Raising a lower bound with dressed operators: 7 electrons in 7 orbitals of the radical CC1=C[C]=CC1 with its C1–C2 bond stretched to 3.05 Å

The radical C₆H₇ (SMILES CC1=C[C]=CC1, with its heavy atoms numbered from the left), with its C1–C2 bond stretched from 1.49 to 3.05 Å. Bond lengths in Å: C2–C3 1.35. We keep 7 electrons in 7 localized ROHF/6-31G* orbitals of the doublet, and freeze the other 36. Filled in the mean field: 1 = σ(C2–C3), 2 = σ(C1–C2), 3 = π(C2–C3). Half filled: 4 = sp(C4). Empty: 5 = π*(C2–C3), 6 = σ*(C1–C2), 7 = σ*(C2–C3).

Let a_p and b_p remove an up and a down electron from orbital p, and E_pq = a_p†a_q + b_p†b_q. Then H = Σ h_pq E_pq + ½ Σ (pq|rs) (E_pq E_rs − δ_qr E_ps) is defined by these rounded integrals, with h_pq = h_qp and (pq|rs) = (qp|rs) = (rs|pq). Any others are set to zero. That can drop small repulsion integrals. With that and the rounding, this H is only a model of the active space. Energies are in millihartree.
h11 = −3475, h22 = −2093, h33 = −2597, h44 = −1757, h55 = −2340, h66 = −1898, h77 = −2171, h12 = −58, h14 = −80, h16 = −84, h17 = −66, h24 = −65, h26 = 543, h27 = −98, h35 = −93, h46 = −32, h47 = −105, h67 = 50
(11|11) = 757, (11|22) = 323, (11|33) = 513, (11|44) = 260, (11|55) = 510, (11|66) = 320, (11|77) = 678, (22|22) = 413, (22|33) = 283, (22|44) = 154, (22|55) = 310, (22|66) = 410, (22|77) = 326, (33|33) = 449, (33|44) = 255, (33|55) = 455, (33|66) = 274, (33|77) = 495, (44|44) = 589, (44|55) = 252, (44|66) = 155, (44|77) = 264, (55|55) = 489, (55|66) = 300, (55|77) = 517, (66|66) = 445, (66|77) = 323, (77|77) = 663
(12|12) = 16, (13|13) = 66, (14|14) = 9, (15|15) = 25, (16|16) = 19, (17|17) = 141, (23|23) = 12, (24|24) = 6, (25|25) = 20, (26|26) = 167, (27|27) = 16, (35|35) = 130, (36|36) = 8, (37|37) = 27, (46|46) = 7, (47|47) = 8, (56|56) = 13, (57|57) = 40, (67|67) = 18
(11|14) = 41, (11|16) = 42, (11|24) = 14, (11|26) = −137, (11|27) = 39, (11|35) = 5, (11|46) = 13, (11|47) = 28, (11|67) = −6, (22|12) = 20, (22|14) = 19, (22|16) = −18, (22|17) = 54, (22|24) = −17, (22|26) = −44, (22|35) = 72, (22|46) = −15, (22|47) = 18, (22|67) = 4, (33|14) = 17, (33|16) = 22, (33|17) = −7, (33|24) = 12, (33|26) = −106, (33|27) = 21, (33|35) = −8, (33|46) = 11, (33|47) = 16, (44|12) = −11, (44|14) = −32, (44|16) = 13, (44|17) = −24, (44|24) = 36, (44|26) = −33, (44|27) = 7, (44|35) = −36, (44|46) = 40, (44|47) = −31, (44|67) = −4, (55|12) = 6, (55|14) = 19, (55|16) = 18, (55|17) = 7, (55|24) = 10, (55|26) = −125, (55|27) = 18, (55|35) = 10, (55|46) = 11, (55|47) = 18, (66|12) = 13, (66|14) = 19, (66|16) = −16, (66|17) = 57, (66|24) = −20, (66|35) = 68, (66|46) = −20, (66|47) = 17, (66|67) = 6, (77|14) = 33, (77|16) = 35, (77|17) = −4, (77|24) = 13, (77|26) = −140, (77|27) = 30, (77|46) = 13, (77|47) = 24
(12|14) = 5, (12|16) = −14, (12|17) = 20, (12|26) = −19, (12|27) = 7, (12|35) = 17, (12|67) = −9, (13|15) = 4, (13|23) = 8, (13|25) = 18, (13|45) = 7, (13|56) = −10, (13|57) = 46, (14|17) = 12, (14|26) = −10, (14|35) = 12, (14|47) = 5, (15|23) = 9, (15|25) = 8, (15|34) = 4, (15|36) = −5, (15|37) = 25, (15|56) = −5, (15|57) = 4, (16|17) = −10, (16|27) = −5, (16|35) = −10, (16|46) = 5, (16|67) = 10, (17|24) = −4, (17|26) = −40, (17|27) = −8, (17|35) = 102, (17|46) = −4, (17|47) = 15, (17|67) = 16, (23|25) = 14, (23|36) = −8, (23|37) = 7, (23|56) = −11, (23|57) = 5, (24|26) = −14, (24|27) = 4, (24|35) = −7, (24|46) = 5, (25|36) = −10, (25|37) = 5, (25|56) = −15, (25|57) = 13, (26|27) = −4, (26|35) = −46, (26|46) = −17, (26|47) = −10, (26|67) = −6, (27|35) = −10, (27|67) = −14, (34|37) = 4, (35|46) = −5, (35|47) = 12, (35|67) = 15, (36|37) = −4, (36|56) = 9, (45|57) = 5, (56|57) = −7

E₀ is the lowest energy of this finite-basis H for 7 electrons with total spin 1/2. ⟨H⟩ is linear in the moments γ_pq = ⟨E_pq⟩ and Γ(pq|rs) = ⟨E_pq E_rs⟩ − δ_qr γ_ps, the spin-free one- and two-electron reduced density matrices (RDMs). As H is real, we can take the state to be real, with γ_pq = γ_qp and Γ(pq|rs) = Γ(rs|pq) = Γ(qp|sr). Minimizing ⟨H⟩ over all values of the moments that meet a chosen set of necessary conditions is a semidefinite program, and gives a lower bound (the variational 2-RDM method, or bootstrap).

Our operators are the excitations E_pq, the triplet excitations M_pq = √6 b_p†a_q, the singlet pairs S_pq = b_q a_p + b_p a_q, the triplet pairs T_pq = √6 a_q a_p, the hole pairs S† and T†, and c_p = √2 a_p and c†. The square roots only clear fractions. Averaging a state over all directions of its spin leaves γ and Γ unchanged, so we always do so, for trial states too. Then γ and Γ determine the averages of our operators' products. Normal ordering gives
⟨S_pq†S_rs⟩ = Γ(pr|qs) + Γ(ps|qr)
⟨T_pq†T_rs⟩ = Γ(pr|qs) − Γ(ps|qr)
For holes, add 2δ_pq w_rs + 2δ_rs w_pq − δ_ps w_rq − δ_rq w_ps to each Γ(pq|rs), where w = δ − γ.

The N-representability conditions that we impose are:
- Sum rules, two for the number of electrons and one for the total spin: Σ γ_pp = 7, Σ_r Γ(pq|rr) = 6γ_pq and Σ Γ(pq|qp) = −12.
- Box bounds: 0 ≤ γ_pp ≤ 2, 0 ≤ Γ(pp|qq) ≤ 4, and any other γ is within ±1 and Γ within ±2.
- ⟨A†A⟩ ≥ 0 for each single operator A above.
- The square O†O has ⟨O†O⟩ ≥ 0 for every real combination O of the operators in a chosen basis, so that their moment matrix ⟨A†B⟩ is positive semidefinite. It has a block for each type of operator, and the constant 1 counts as type E. Complete blocks give the P (S, T), Q (S†, T†) and G (E, M) conditions.

This H is small enough to diagonalize, so we do that first. To make a trial state, we take the main kets of the exact lowest state, and optimize and round their amplitudes. This trial state, which we don't normalize, gives an upper bound. In its kets, pq creates the singlet pair a_p†b_q† + a_q†b_p†, pp creates a_p†b_p†, and a lone p creates a_p†.
ψ = 200|11 22 33 4⟩ − 78|11 33 66 4⟩ − 32|11 22 55 4⟩ + 13|11 55 66 4⟩ − 12|11 24 33 6⟩ − 10|11 33 66 2⟩ − 10|22 33 77 4⟩ − 9|11 23 56 4⟩ − 9|11 33 44 6⟩ + 5|13 22 57 4⟩ − 5|17 22 35 4⟩ + 4|11 33 67 4⟩ − 4|12 33 66 4⟩ + 4|33 66 77 4⟩ + 3|11 22 35 4⟩ − 3|11 22 77 4⟩ + 3|11 26 33 4⟩ + 3|17 26 33 4⟩ + 3|22 55 77 4⟩ + 2|11 24 55 6⟩ + 2|11 27 35 4⟩ − 2|11 33 55 4⟩ − 2|11 35 44 2⟩ + 2|11 55 66 2⟩ − 2|13 22 44 5⟩ − 2|13 22 56 4⟩ − 2|13 57 66 4⟩ + 2|16 22 33 4⟩ + 2|17 35 66 4⟩ − 2|22 33 55 4⟩ − |11 22 35 7⟩ + |11 23 57 4⟩ + |11 35 67 4⟩ − |13 25 66 4⟩ + |16 27 33 4⟩ + |17 24 35 6⟩ − |17 26 55 4⟩ − |22 33 66 4⟩ + |22 33 67 4⟩ + |22 33 77 1⟩ + |23 56 77 4⟩ − |55 66 77 4⟩
Its energy is U ≈ −10976.386, and its correlation energy, counted from its first ket, is 119. The orbitals hold 1.99, 1.72, 1.93, 1.00, 0.07, 0.28 and 0.01 electrons. By the gap we mean U minus the lower bound, and by a gain or loss a rise or fall of the lower bound. We also solve with complete blocks beforehand, and use that bound and E₀ to judge our progress and decide when to stop.

We start with these operators in the basis:
Complete blocks: E, M
The bound is then −11000.64.

The solver's cost grows with the size of the moment matrix, so here we add dressed operators: fixed combinations of up to 4 terms, each of which takes only one row. To find candidates, we take the matrix that each block would have if it were complete, as 1 − θ times its value at the minimizer plus θ times its value in ψ. We search it for small submatrices with a negative eigenvalue, and round the lowest eigenvectors of the most promising. There are three ways to use each: imposing only its own square, adding it to the basis as one operator, so that it can mix with the others in its block, and adding each of its terms separately. Each way includes the one before. At each step we try each candidate as one operator, and keep the one that gains most. Afterwards we compare the three ways for the winner and a random sample of the others. Choices are made before rounding, and ties or very near ties are broken arbitrarily. Gains, losses and computed bounds follow from the rounded gaps, so a very small gain or loss shows as zero. Moments, matrix entries, weights and other diagnostics are each rounded from unrounded values, so they can disagree in the last digits, or show as zero when small. Numbers are computed in floating point unless they are called proved. Proved bounds are rounded outwards, and the windows between them come from the printed numbers, as do percentages. By the minimizer we mean the optimal moments, taken near their analytic centre if they aren't unique.

The dual solution is a certificate: it writes ⟨H⟩ as the bound plus nonnegative terms, such as weighted squares. A term's slack is its value in ψ, so the slacks add up to the gap and show where the bound, or ψ, falls short. In a tight certificate, an operator's square can therefore have a large weight only if the operator nearly annihilates ψ. A certificate's split into squares isn't unique, so squares that we quote in different places can come from different splits. If a square averages to −v at the minimizer, forcing it up to zero should raise the bound by about kv²/2, where k is its stiffness. A new operator often gains more than that, since it allows other squares too. One extra solve gives the stiffness of every square: 1/k = gᵀ(∇²Φ)⁻¹g, where g is the gradient of that average with respect to the independent moments, and Φ = −μ Σ log det is the interior-point solver's barrier, summed over the blocks and scalar inequalities, at the central path's point with μ = gap/200.

Step 1. The gap is 24.25. We try 9 candidates, and show 6.
Slack in each block or other part of the certificate, leaving out any that rounds to zero: single operators 0.5, E 12.8, M 11.0.
Terms with most slack, taking at most one from each block: the square of E25 − 0.99 E65 + 0.92 E13 + 0.65 E32 + … with weight 25 has 3.1; the square of M12 + 0.68 M47 − 0.63 M16 + 0.52 M17 + … with weight 7.5 has 2.2.
The off-diagonal moments that lower the minimizer's energy most, relative to ψ, are γ26 = 0.031 (0.047 in ψ; coefficient 1086 in ⟨H⟩, counting every term with this moment), Γ(17|17) = −0.16 (−0.10 in ψ; coefficient 141 in ⟨H⟩), Γ(35|35) = −0.37 (−0.31 in ψ; coefficient 130 in ⟨H⟩) and γ24 = 0.08 (0.02 in ψ; coefficient −130 in ⟨H⟩).
The minimizer has Γ(13|75) = −0.011 (−0.003 in ψ; coefficient 92 in ⟨H⟩) and Γ(23|65) = 0.018 (0.001 in ψ; coefficient −22 in ⟨H⟩). For A = T17, B = T35, C = T26 and D = T16,
⟨A†A⟩ = Γ(11|77) − Γ(17|71) = 0
⟨A†B⟩ = Γ(13|75) − Γ(15|73) = −0.009, ⟨B†B⟩ = Γ(33|55) − Γ(35|53) = 0
⟨A†C⟩ = Γ(12|76) − Γ(16|72) = 0.002, ⟨B†C⟩ = Γ(23|65) − Γ(25|63) = 0.020, ⟨C†C⟩ = Γ(22|66) − Γ(26|62) = 0.07
⟨A†D⟩ = Γ(11|67) − Γ(16|71) = −0.06, ⟨B†D⟩ = Γ(13|65) − Γ(15|63) = 0.00, ⟨C†D⟩ = Γ(12|66) − Γ(16|62) = 0.04, ⟨D†D⟩ = Γ(11|66) − Γ(16|61) = 0.88
So O = A + B − 0.3C + 0.1D has ⟨O†O⟩ = −0.031, against 0.019 in ψ.
θ | O | ⟨O†O⟩ | in ψ | k | kv²/2 | gain from its square | as one operator | as separate terms
0 | S44 + 0.9 S66 + 0.5 S77 + 0.4 S22 | −1.3 | 0.03 | 1.2 | 1.0 | 1.01 | 1.01 | 1.31
0 | S44 + S66 + 0.4 S22 | −1.1 | 0.02 | 1.1 | 0.67 | 0.63 | 0.63 | 0.65
0 | S44† + 0.8 S22† + 0.5 S11† + 0.5 S66† | −1.2 | 0.14 | 1.3 | 0.94 | 0.85 | 0.85 | 1.49
0 | S44† + 0.9 S22† + 0.4 S66† | −0.93 | 0.026 | 1.2 | 0.52 | 0.44 | 0.44 | 0.55
0 | S44† + 0.9 S11† | −0.28 | 0.018 | 12 | 0.47 | 0.35 | 0.35 | 0.37
0 | T17 + T35 − 0.3 T26 + 0.1 T16 | −0.031 | 0.019 | 280 | 0.13 | 0.25 | 0.25 | 0.56
We keep S44 + 0.9 S66 + 0.5 S77 + 0.4 S22. To see why S66 and S22 go together, note that S66|11 33 66 4⟩ = S22|11 22 33 4⟩. These kets have amplitudes −78 and 200 in ψ, so they cancel in S66 + 0.39 S22. Its square averages to 0.012 in ψ, against 0.53 for S66 alone.

Step 2. The gap is 23.24. We try 12 candidates, and show 5.
The minimizer has Γ(24|64) = 0.090 (0.00 in ψ; coefficient 10 in ⟨H⟩), γ22 = 1.70, γ44 = 1.015, γ66 = 0.32, Γ(22|66) = 0.05, Γ(26|62) = −0.03 and Γ(44|44) = 0.03. For O = S26† − S44†,
⟨O†O⟩ = [2 − γ22 − γ66 + Γ(22|66) + Γ(26|62)] + [4 − 4γ44 + 2Γ(44|44)] − 4Γ(24|64) = 0.00 + 0.00 − 0.36 = −0.36, against 0.030 in ψ.
θ | O | ⟨O†O⟩ | in ψ | k | kv²/2 | gain from its square | as one operator | as separate terms
0.7 | S55 + 0.8 S66 + 0.4 S22 + 0.2 S33 | −0.53 | 0.036 | 4.5 | 0.63 | 1.47 | 1.48 | 1.72
0.7 | S44 − 0.9 S26 + 0.6 S77 | −0.39 | 0.031 | 6.0 | 0.46 | 0.39 | 0.43 | 1.05
0.7 | S44† + 0.9 S11† | −0.31 | 0.018 | 12 | 0.58 | 0.41 | 0.41 | 0.43
0 | S26† − S44† | −0.36 | 0.030 | 8.5 | 0.55 | 0.45 | 0.45 | 0.46
0.7 | S33† + 0.9 S22† + 0.4 S66† + 0.2 S55† | −0.62 | 0.022 | 2.7 | 0.52 | 0.95 | 0.95 | 1.17
We keep S55 + 0.8 S66 + 0.4 S22 + 0.2 S33. Note that S55|11 22 55 4⟩ = S33|11 22 33 4⟩. These kets have amplitudes −32 and 200 in ψ, so they cancel in S55 + 0.16 S33. Its square averages to 0.0014 in ψ, against 0.10 for S55 alone.

Step 3. The gap is 21.76. We try 12 candidates, and show 6.
The minimizer has Γ(23|65) = 0.026 (0.001 in ψ; coefficient −22 in ⟨H⟩) and Γ(13|75) = −0.011 (−0.003 in ψ; coefficient 92 in ⟨H⟩). For A = T35, B = T17 and C = T26,
⟨A†A⟩ = Γ(33|55) − Γ(35|53) = 0
⟨A†B⟩ = Γ(13|75) − Γ(15|73) = −0.010, ⟨B†B⟩ = Γ(11|77) − Γ(17|71) = 0
⟨A†C⟩ = Γ(23|65) − Γ(25|63) = 0.039, ⟨B†C⟩ = Γ(12|76) − Γ(16|72) = 0.002, ⟨C†C⟩ = Γ(22|66) − Γ(26|62) = 0.09
So O = A + 0.6B − 0.4C has ⟨O†O⟩ = −0.030, against 0.019 in ψ.
θ | O | ⟨O†O⟩ | in ψ | k | kv²/2 | gain from its square | as one operator | as separate terms
0 | S26 − S44 − 0.7 S77 − 0.1 S22 | −0.53 | 0.039 | 4.8 | 0.67 | 0.56 | 1.88 | 2.75
0.7 | S44 − 0.9 S26 + 0.5 S77 + 0.3 S46 | −0.43 | 0.014 | 6.8 | 0.63 | 0.53 | 1.24 | 2.55
0.7 | S44† + 0.7 S11† − 0.7 S26† | −0.56 | 0.026 | 8.3 | 1.3 | 0.97 | 0.97 | 1.00
0.7 | S44† − 0.9 S26† | −0.34 | 0.027 | 11 | 0.64 | 0.52 | 0.52 | 0.52
0 | T35 + 0.6 T17 − 0.4 T26 | −0.030 | 0.019 | 270 | 0.12 | 0.25 | 0.25 | 0.67
0.7 | T17 + 0.7 T35 − 0.2 T26 + 0.06 T16 | −0.027 | 0.010 | 1100 | 0.40 | 0.79 | 0.79 | 0.97
We keep S26 − S44 − 0.7 S77 − 0.1 S22. Note that S26|11 24 33 6⟩ = −0.5 S22|11 22 33 4⟩ and S26|11 26 33 4⟩ = S22|11 22 33 4⟩. In ψ, |11 24 33 6⟩, |11 26 33 4⟩ and |11 22 33 4⟩ have amplitudes −12, 3 and 200, so they cancel in S26 − 0.045 S22. Its square averages to 0.0078 in ψ, against 0.015 for S26 alone.

Step 4. The gap is 19.88. We try 12 candidates, and show 5.
The minimizer has Γ(23|65) = 0.032 (0.001 in ψ; coefficient −22 in ⟨H⟩), Γ(25|63) = −0.017 (−0.001 in ψ; coefficient −20 in ⟨H⟩), Γ(33|55) = 0.007 (0.016 in ψ), Γ(22|66) = 0.07, Γ(26|62) = −0.04 and Γ(35|53) = 0.007. For O = T35 − 0.4 T26,
⟨O†O⟩ = [Γ(33|55) − Γ(35|53)] + 0.16[Γ(22|66) − Γ(26|62)] − 0.8[Γ(23|65) − Γ(25|63)] = 0.000 + 0.018 − 0.039 = −0.021, against 0.019 in ψ.
θ | O | ⟨O†O⟩ | in ψ | k | kv²/2 | gain from its square | as one operator | as separate terms
0 | S77 + 0.9 S66 + 0.4 S22 + 0.1 S11 | −0.30 | 0.028 | 20 | 0.90 | 0.58 | 1.15 | 2.11
0.7 | S66 + S77 + 0.4 S22 | −0.23 | 0.026 | 16 | 0.42 | 0.25 | 0.54 | 0.87
0 | S77 + 0.1 S11 + 0.07 S22 | −0.017 | 0.027 | 1900 | 0.27 | 0.18 | 1.36 | 1.97
0 | T35 − 0.4 T26 | −0.021 | 0.019 | 260 | 0.06 | 0.10 | 0.10 | 0.24
0 | T26† + 0.8 T14† − 0.4 T35† + 0.1 T46† | −0.013 | 0.068 | 23 | <0.01 | 0.00 | 0.00 | 0.00
We keep S77 + 0.1 S11 + 0.07 S22. Note that S77|22 33 77 4⟩ = S11|11 22 33 4⟩. These kets have amplitudes −10 and 200 in ψ, so they cancel in S77 + 0.05 S11. Its square averages to 0.0012 in ψ, against 0.011 for S77 alone.

Step 5. The gap is 18.52. We try 14 candidates, and show 5.
The minimizer has Γ(14|14) = −0.09 (0.00 in ψ; coefficient 9 in ⟨H⟩), γ11 = 1.98, γ44 = 1.014, Γ(11|11) = 1.97 and Γ(44|44) = 0.03. For O = S44† + 0.9 S11†,
⟨O†O⟩ = [4 − 4γ44 + 2Γ(44|44)] + 0.81[4 − 4γ11 + 2Γ(11|11)] + 3.6Γ(14|14) = 0.00 + 0.02 − 0.32 = −0.30, against 0.018 in ψ.
θ | O | ⟨O†O⟩ | in ψ | k | kv²/2 | gain from its square | as one operator | as separate terms
0 | S66 + 0.9 S44 + 0.4 S22 + 0.1 S11 | −0.11 | 0.056 | 38 | 0.23 | 0.14 | 0.38 | 0.75
0.7 | S44 − 0.9 S26 + 0.4 S46 | −0.082 | 0.012 | 41 | 0.14 | 0.13 | 0.24 | 0.70
0 | S44† + 0.9 S11† | −0.30 | 0.018 | 11 | 0.50 | 0.31 | 0.31 | 0.33
0.7 | S11† + S44† + 0.8 S22† + 0.3 S66† | −0.69 | 0.029 | 1.3 | 0.31 | 0.22 | 0.22 | 0.89
0.7 | T17 + 0.8 T35 − 0.3 T26 + 0.06 T16 | −0.038 | 0.013 | 510 | 0.37 | 0.57 | 0.57 | 1.00
We keep T17 + 0.8 T35 − 0.3 T26 + 0.06 T16. Since T35 takes an electron from the nearly empty π*(C2–C3), it nearly annihilates ψ, and its square averages to only 0.016 there.

Step 6. The gap is 17.95. We try 12 candidates, and show 4.
Terms with most slack: the square of E17 + 0.7 E35 + 0.47 E22 − 1.78 + … with weight 217 has 2.0; the square of M77 − 0.79 M12 + 0.78 M16 + 0.53 M11 + … with weight 19 has 1.7; the square of S55 + 0.95 S77 − 0.51 S26 + 0.42 S66 + … with weight 11 has 0.8.
The minimizer has γ66 = 0.32 (0.28 in ψ) and γ24 = 0.09 (0.02 in ψ; coefficient −130 in ⟨H⟩). For A = T26†, B = T14†, C = T27† and D = T46†,
⟨A†A⟩ = 6 − 3γ22 − 3γ66 + Γ(22|66) − Γ(26|62) = 0.035
⟨A†B⟩ = Γ(12|46) − Γ(16|42) = −0.0379, ⟨B†B⟩ = 6 − 3γ11 − 3γ44 + Γ(11|44) − Γ(14|41) = 0.027
⟨A†C⟩ = −3γ67 + Γ(22|67) − Γ(26|72) = 0.052, ⟨B†C⟩ = Γ(12|47) − Γ(17|42) = 0.015, ⟨C†C⟩ = 6 − 3γ22 − 3γ77 + Γ(22|77) − Γ(27|72) = 0.87
⟨A†D⟩ = −3γ24 + Γ(24|66) − Γ(26|64) = −0.210, ⟨B†D⟩ = 3γ16 + Γ(14|46) − Γ(16|44) = 0.053, ⟨C†D⟩ = Γ(24|76) − Γ(26|74) = 0.00, ⟨D†D⟩ = 6 − 3γ44 − 3γ66 + Γ(44|66) − Γ(46|64) = 2.47
So O = A + 0.9B − 0.1C + 0.1D has ⟨O†O⟩ = −0.024, against 0.072 in ψ.
θ | O | ⟨O†O⟩ | in ψ | k | kv²/2 | gain from its square | as one operator | as separate terms
0.7 | S66 + 0.8 S44 + 0.4 S22 − 0.1 S24 | −0.073 | 0.0079 | 55 | 0.15 | 0.11 | 0.37 | 0.90
0 | S44† + 0.9 S11† | −0.29 | 0.018 | 11 | 0.46 | 0.30 | 0.30 | 0.31
0 | S44† + 0.3 S24† | −0.032 | 0.0026 | 330 | 0.17 | 0.10 | 0.10 | 0.10
0 | T26† + 0.9 T14† − 0.1 T27† + 0.1 T46† | −0.024 | 0.072 | 21 | 0.01 | 0.01 | 0.01 | 0.01
We keep S66 + 0.8 S44 + 0.4 S22 − 0.1 S24.

Step 7. The gap is 17.58. We try 12 candidates, and show 5.
Slack by part: single operators 0.3, E 9.8, M 6.2, S 1.0, T 0.3.
The minimizer has Γ(24|27) = −0.05 (0.00 in ψ; coefficient 8 in ⟨H⟩) and Γ(23|25) = −0.023 (0.000 in ψ; coefficient 28 in ⟨H⟩). For A = S47, B = S66, C = S35 and D = S22,
⟨A†A⟩ = Γ(44|77) + Γ(47|74) = 0.009
⟨A†B⟩ = 2Γ(46|76) = −0.004, ⟨B†B⟩ = 2Γ(66|66) = 0.564
⟨A†C⟩ = Γ(34|57) + Γ(37|54) = −0.008, ⟨B†C⟩ = 2Γ(36|56) = −0.012, ⟨C†C⟩ = Γ(33|55) + Γ(35|53) = 0.01
⟨A†D⟩ = 2Γ(24|27) = −0.097, ⟨B†D⟩ = 2Γ(26|26) = −1.32, ⟨C†D⟩ = 2Γ(23|25) = −0.05, ⟨D†D⟩ = 2Γ(22|22) = 3.35
So O = A + 0.8B + 0.7C + 0.3D has ⟨O†O⟩ = −0.067, against 0.024 in ψ.
θ | O | ⟨O†O⟩ | in ψ | k | kv²/2 | gain from its square | as one operator | as separate terms
0 | S47 + 0.8 S66 + 0.7 S35 + 0.3 S22 | −0.067 | 0.024 | 22 | 0.05 | 0.05 | 0.13 | 0.57
0.7 | S47 + 0.8 S66 + 0.33 S22 − 0.1 S24 | −0.051 | 0.011 | 29 | 0.04 | 0.03 | 0.05 | 0.59
0.7 | S33† + 0.8 S22† + 0.3 S66† + 0.2 S55† | −0.38 | 0.013 | 5.4 | 0.39 | 0.47 | 0.47 | 0.51
0 | S33† + 0.2 S55† | −0.041 | 0.0074 | 170 | 0.14 | 0.13 | 0.13 | 0.14
0 | T14† + T26† | −0.028 | 0.046 | 20 | 0.01 | 0.01 | 0.01 | 0.01
We keep S33† + 0.8 S22† + 0.3 S66† + 0.2 S55†. Note that S33†|11 22 55 4⟩ = S55†|11 22 33 4⟩. These kets have amplitudes −32 and 200 in ψ, so they cancel in S33† + 0.16 S55†. Its square averages to 0.0014 in ψ, against 0.10 for S33† alone.

Step 8. The gap is 17.11. We try 11 candidates, and show 4.
The minimizer has Γ(14|14) = −0.078 (0.00 in ψ; coefficient 9 in ⟨H⟩), γ11 = 1.977, γ44 = 1.008, Γ(11|11) = 1.97 and Γ(44|44) = 0.02. For O = S44† + 0.9 S11†,
⟨O†O⟩ = [4 − 4γ44 + 2Γ(44|44)] + 0.81[4 − 4γ11 + 2Γ(11|11)] + 3.6Γ(14|14) = 0.01 + 0.03 − 0.28 = −0.24, against 0.018 in ψ.
θ | O | ⟨O†O⟩ | in ψ | k | kv²/2 | gain from its square | as one operator | as separate terms
0 | S44† + 0.9 S11† | −0.24 | 0.018 | 10 | 0.29 | 0.21 | 0.22 | 0.71
0.7 | S11† + 0.9 S44† + 0.6 S22† + 0.3 S66† | −0.44 | 0.036 | 2.7 | 0.26 | 0.19 | 0.20 | 0.94
0 | S26† − 0.8 S11† | −0.056 | 0.020 | 45 | 0.07 | 0.08 | 0.75 | 1.23
0 | T35 + 0.9 T17 | −0.0084 | 0.016 | 1100 | 0.04 | 0.10 | 0.23 | 0.26
We keep S26† − 0.8 S11†. Since S11† puts an electron into the nearly full σ(C2–C3), it nearly annihilates ψ, and its square averages to only 0.011 there.

Step 9. The gap is 16.36. We try 11 candidates, and show 5.
The minimizer has Γ(16|16) = −0.127 (−0.01 in ψ; coefficient 19 in ⟨H⟩), γ11 = 1.978, γ22 = 1.701, γ66 = 0.32, Γ(11|11) = 1.968, Γ(12|12) = −0.002, Γ(22|22) = 1.673, Γ(26|26) = −0.666 and Γ(66|66) = 0.28. For O = S11† + 0.9 S22† + 0.4 S66†,
⟨O†O⟩ = [4 − 4γ11 + 2Γ(11|11)] + 0.81[4 − 4γ22 + 2Γ(22|22)] + 0.16[4 − 4γ66 + 2Γ(66|66)] + 3.6Γ(12|12) + 1.6Γ(16|16) + 1.44Γ(26|26) = 0.024 + 0.439 + 0.525 − 0.007 − 0.203 − 0.959 = −0.181, against 0.028 in ψ.
θ | O | ⟨O†O⟩ | in ψ | k | kv²/2 | gain from its square | as one operator | as separate terms
0 | S44† + 0.9 S11† | −0.24 | 0.018 | 10 | 0.29 | 0.21 | 0.25 | 0.74
0 | S11† + 0.9 S22† + 0.4 S66† | −0.18 | 0.028 | 19 | 0.31 | 0.45 | 0.63 | 0.78
0 | T35 + 0.8 T17 | −0.0080 | 0.016 | 1400 | 0.04 | 0.13 | 0.22 | 0.26
0 | T14† + 0.9 T26† | −0.041 | 0.041 | 24 | 0.02 | 0.02 | 0.02 | 0.02
0 | T14† + 0.9 T26† − 0.1 T27† | −0.044 | 0.043 | 24 | 0.02 | 0.03 | 0.03 | 0.03
We keep S11† + 0.9 S22† + 0.4 S66†.

Step 10. The gap is 15.73. We try 12 candidates, and show 5.
The minimizer has γ44 = 1.012 (1.000 in ψ) and γ14 = −0.017 (−0.001 in ψ; coefficient −160 in ⟨H⟩). For A = S44† and B = S14†,
⟨A†A⟩ = 4 − 4γ44 + 2Γ(44|44) = 0
⟨A†B⟩ = −2γ14 + 2Γ(14|44) = 0.016, ⟨B†B⟩ = 2 − γ11 − γ44 + Γ(11|44) + Γ(14|41) = 0.014
So O = A − 0.7B has ⟨O†O⟩ = −0.016, against 0.0087 in ψ.
θ | O | ⟨O†O⟩ | in ψ | k | kv²/2 | gain from its square | as one operator | as separate terms
0 | S44† + 0.9 S11† | −0.23 | 0.018 | 10 | 0.26 | 0.20 | 0.23 | 0.31
0 | S44† + 0.3 S24† | −0.024 | 0.0026 | 360 | 0.10 | 0.06 | 0.36 | 0.38
0.7 | S44† + 0.9 S11† + 0.2 S24† + 0.1 S77† | −0.27 | 0.014 | 10 | 0.36 | 0.28 | 0.33 | 0.88
0 | S44† − 0.7 S14† | −0.016 | 0.0087 | 330 | 0.04 | 0.03 | 0.27 | 0.48
0 | T14† + 0.8 T26† | −0.032 | 0.036 | 32 | 0.02 | 0.02 | 0.02 | 0.02
We keep S44† + 0.3 S24†.

Step 11. The gap is 15.37. We try 13 candidates, and show 4.
The minimizer has Γ(11|24) = 0.15 (0.04 in ψ; coefficient 28 in ⟨H⟩) and γ66 = 0.317 (0.283 in ψ). For A = T14†, B = T26†, C = T12† and D = T27†,
⟨A†A⟩ = 6 − 3γ11 − 3γ44 + Γ(11|44) − Γ(14|41) = 0.020
⟨A†B⟩ = Γ(12|46) − Γ(16|42) = −0.046, ⟨B†B⟩ = 6 − 3γ22 − 3γ66 + Γ(22|66) − Γ(26|62) = 0.037
⟨A†C⟩ = −3γ24 + Γ(11|24) − Γ(12|41) = 0.013, ⟨B†C⟩ = 3γ16 + Γ(12|26) − Γ(16|22) = 0.003, ⟨C†C⟩ = 6 − 3γ11 − 3γ22 + Γ(11|22) − Γ(12|21) = 0.03
⟨A†D⟩ = Γ(12|47) − Γ(17|42) = 0.01, ⟨B†D⟩ = −3γ67 + Γ(22|67) − Γ(26|72) = 0.06, ⟨C†D⟩ = 3γ17 + Γ(12|27) − Γ(17|22) = −0.01, ⟨D†D⟩ = 6 − 3γ22 − 3γ77 + Γ(22|77) − Γ(27|72) = 0.87
So O = A + 0.8B − 0.3C − 0.1D has ⟨O†O⟩ = −0.040, against 0.039 in ψ.
θ | O | ⟨O†O⟩ | in ψ | k | kv²/2 | gain from its square | as one operator | as separate terms
0.7 | S66 + 0.9 S47 + 0.4 S22 − 0.1 S24 | −0.059 | 0.010 | 22 | 0.04 | 0.05 | 0.07 | 0.58
0 | S47 + 0.8 S66 + 0.35 S22 | −0.039 | 0.020 | 28 | 0.02 | 0.03 | 0.07 | 0.56
0 | S22† + 0.9 S14† + 0.6 S35† + 0.4 S66† | −0.10 | 0.022 | 18 | 0.09 | 0.10 | 0.34 | 0.50
0 | T14† + 0.8 T26† − 0.3 T12† − 0.1 T27† | −0.040 | 0.039 | 35 | 0.03 | 0.03 | 0.03 | 0.03
We keep S22† + 0.9 S14† + 0.6 S35† + 0.4 S66†.

Step 12. The gap is 15.03. We try 10 candidates, and show 5.
The minimizer has γ66 = 0.315 (0.283 in ψ) and Γ(12|46) = −0.025 (−0.002 in ψ; coefficient 0 in ⟨H⟩). For A = T14† and B = T26†,
⟨A†A⟩ = 6 − 3γ11 − 3γ44 + Γ(11|44) − Γ(14|41) = 0.018
⟨A†B⟩ = Γ(12|46) − Γ(16|42) = −0.041, ⟨B†B⟩ = 6 − 3γ22 − 3γ66 + Γ(22|66) − Γ(26|62) = 0.039
So O = A + 0.8B has ⟨O†O⟩ = −0.023, against 0.036 in ψ.
θ | O | ⟨O†O⟩ | in ψ | k | kv²/2 | gain from its square | as one operator | as separate terms
0 | S47 + 0.9 S66 + 0.4 S22 | −0.048 | 0.026 | 21 | 0.02 | 0.04 | 0.08 | 0.54
0.7 | S11† + S33† + 0.2 S55† + 0.1 S77† | −0.068 | 0.010 | 77 | 0.18 | 0.30 | 0.44 | 0.71
0 | T35 + 0.6 T17 + 0.4 T47 | −0.013 | 0.018 | 540 | 0.05 | 0.08 | 0.15 | 0.22
0 | T14† + 0.8 T26† | −0.023 | 0.036 | 34 | 0.01 | 0.02 | 0.02 | 0.02
0 | T14† + 0.7 T26† − 0.4 T12† − 0.1 T27† | −0.035 | 0.037 | 46 | 0.03 | 0.04 | 0.04 | 0.04
We keep S11† + S33† + 0.2 S55† + 0.1 S77†.

Step 13. The gap is 14.59. We try 12 candidates, and show 4.
The minimizer has Γ(33|55) = 0.005 (0.016 in ψ) and Γ(13|75) = −0.009 (−0.003 in ψ; coefficient 92 in ⟨H⟩). For A = T35, B = T17, C = T47 and D = T26,
⟨A†A⟩ = Γ(33|55) − Γ(35|53) = 0
⟨A†B⟩ = Γ(13|75) − Γ(15|73) = −0.0080, ⟨B†B⟩ = Γ(11|77) − Γ(17|71) = 0.002
⟨A†C⟩ = Γ(34|57) − Γ(37|54) = −0.009, ⟨B†C⟩ = Γ(14|77) − Γ(17|74) = −0.005, ⟨C†C⟩ = Γ(44|77) − Γ(47|74) = 0.025
⟨A†D⟩ = Γ(23|65) − Γ(25|63) = −0.008, ⟨B†D⟩ = Γ(12|76) − Γ(16|72) = −0.001, ⟨C†D⟩ = Γ(24|67) − Γ(27|64) = −0.02, ⟨D†D⟩ = Γ(22|66) − Γ(26|62) = 0.10
So O = A + 0.8B + 0.4C + 0.1D has ⟨O†O⟩ = −0.020, against 0.019 in ψ.
θ | O | ⟨O†O⟩ | in ψ | k | kv²/2 | gain from its square | as one operator | as separate terms
0 | S47 + S66 + 0.7 S35 + 0.4 S22 | −0.10 | 0.028 | 15 | 0.08 | 0.10 | 0.17 | 0.68
0 | S26† − 0.9 S22† − 0.3 S66† + 0.1 S46† | −0.029 | 0.013 | 260 | 0.11 | 0.08 | 0.14 | 0.28
0 | T35 + 0.8 T17 + 0.4 T47 + 0.1 T26 | −0.020 | 0.019 | 470 | 0.09 | 0.18 | 0.33 | 0.49
0 | T14† + 0.7 T26† | −0.018 | 0.033 | 47 | 0.01 | 0.01 | 0.01 | 0.01
We keep T35 + 0.8 T17 + 0.4 T47 + 0.1 T26.

Step 14. The gap is 14.26. We try 12 candidates, and show 5.
θ | O | ⟨O†O⟩ | in ψ | k | kv²/2 | gain from its square | as one operator | as separate terms
0 | S47 + 0.9 S66 + 0.6 S35 + 0.4 S22 | −0.086 | 0.032 | 19 | 0.07 | 0.09 | 0.14 | 0.64
0.7 | S44† + 0.6 S16† − 0.3 S14† + 0.2 S24† | −0.041 | 0.0053 | 78 | 0.07 | 0.05 | 0.10 | 0.28
0.7 | S44† + 0.7 S16† + 0.3 S24† | −0.044 | 0.0081 | 71 | 0.07 | 0.05 | 0.06 | 0.18
0 | S44† + 0.9 S16† + 0.3 S24† | −0.055 | 0.012 | 43 | 0.07 | 0.05 | 0.06 | 0.18
0 | T17 + 0.5 T35 + 0.05 T16 | −0.0039 | 0.0070 | 7300 | 0.06 | 0.08 | 0.15 | 0.16
We keep T17 + 0.5 T35 + 0.05 T16.

Step 15. The gap is 14.11. We try 13 candidates, and show 5.
θ | O | ⟨O†O⟩ | in ψ | k | kv²/2 | gain from its square | as one operator | as separate terms
0.7 | S66 + 0.9 S47 + 0.4 S22 − 0.1 S24 | −0.067 | 0.010 | 23 | 0.05 | 0.05 | 0.10 | 0.58
0 | S47 + 0.9 S66 + 0.6 S35 + 0.4 S22 | −0.089 | 0.032 | 18 | 0.07 | 0.08 | 0.12 | 0.62
0.7 | S44† + 0.6 S16† − 0.3 S14† + 0.2 S24† | −0.037 | 0.0053 | 79 | 0.05 | 0.04 | 0.10 | 0.27
0 | S44† + 0.9 S16† + 0.3 S24† | −0.049 | 0.012 | 44 | 0.05 | 0.04 | 0.05 | 0.18
0.7 | S44† + 0.6 S16† + 0.3 S24† | −0.034 | 0.0066 | 96 | 0.06 | 0.04 | 0.05 | 0.18
We keep S47 + 0.9 S66 + 0.6 S35 + 0.4 S22.

With 15 dressed operators, the bound is −10990.38 and the gap is 13.99. We stop here to keep the program small. The operators' squares alone would leave a gap of 18.28, and their separate terms (27 operators) would leave 13.10.
For comparison, a greedy search with up to 15 plain operators, which also adds many operators at once and prunes them, picks these, with the gap after each: S11, S22, S26, S33, S44, S55, S66 and S77 → 17.53. It takes two more steps, to a gap of 16.69 with 12 operators added in all, but we undo them because they gain less per operator than this search's threshold for a last step, about 1.3% of the gap. For the dressed operators the threshold was 0.5%, so the comparison isn't on equal terms.

Completing every block, which gives all of P, Q and G, would leave a gap of 11.55. Adding the T1 and T2 conditions as well, ⟨O†O + OO†⟩ ≥ 0 for every cubic O, would leave 3.47.

The sum-of-squares certificate for the conditions that we chose, rounded to rational numbers and verified in exact arithmetic, proves E₀ ≥ −10990.38. These are some of its main squares:
weight | operator | slack
494 | E17 + 0.25 E35 + 0.14 E66 − 0.44 + … | 1.0
474 | E77 + 0.97 E11 + 0.65 E55 − 4.18 + … | 0.5
225 | E66 + 0.97 E22 + 0.34 E55 − 2.67 + … | 0.7
146 | E35 − 0.28 E26 + 0.19 E53 − 0.16 E62 + … | 0.9
100 | E26 + 0.4 E62 − 0.38 E55 + 0.83 + … | 0.8
12 | M26 + 0.44 M22 − 0.36 M62 − 0.26 M66 + … | 0.5

With the trial state, we have proved −10990.38 ≤ E₀ ≤ −10976.38, a window of 14.00, or 12% of ψ's correlation energy. Our earlier diagonalization gave E₀ ≈ −10978.34, so the lower bound is off by 12.04 and the upper by 1.96.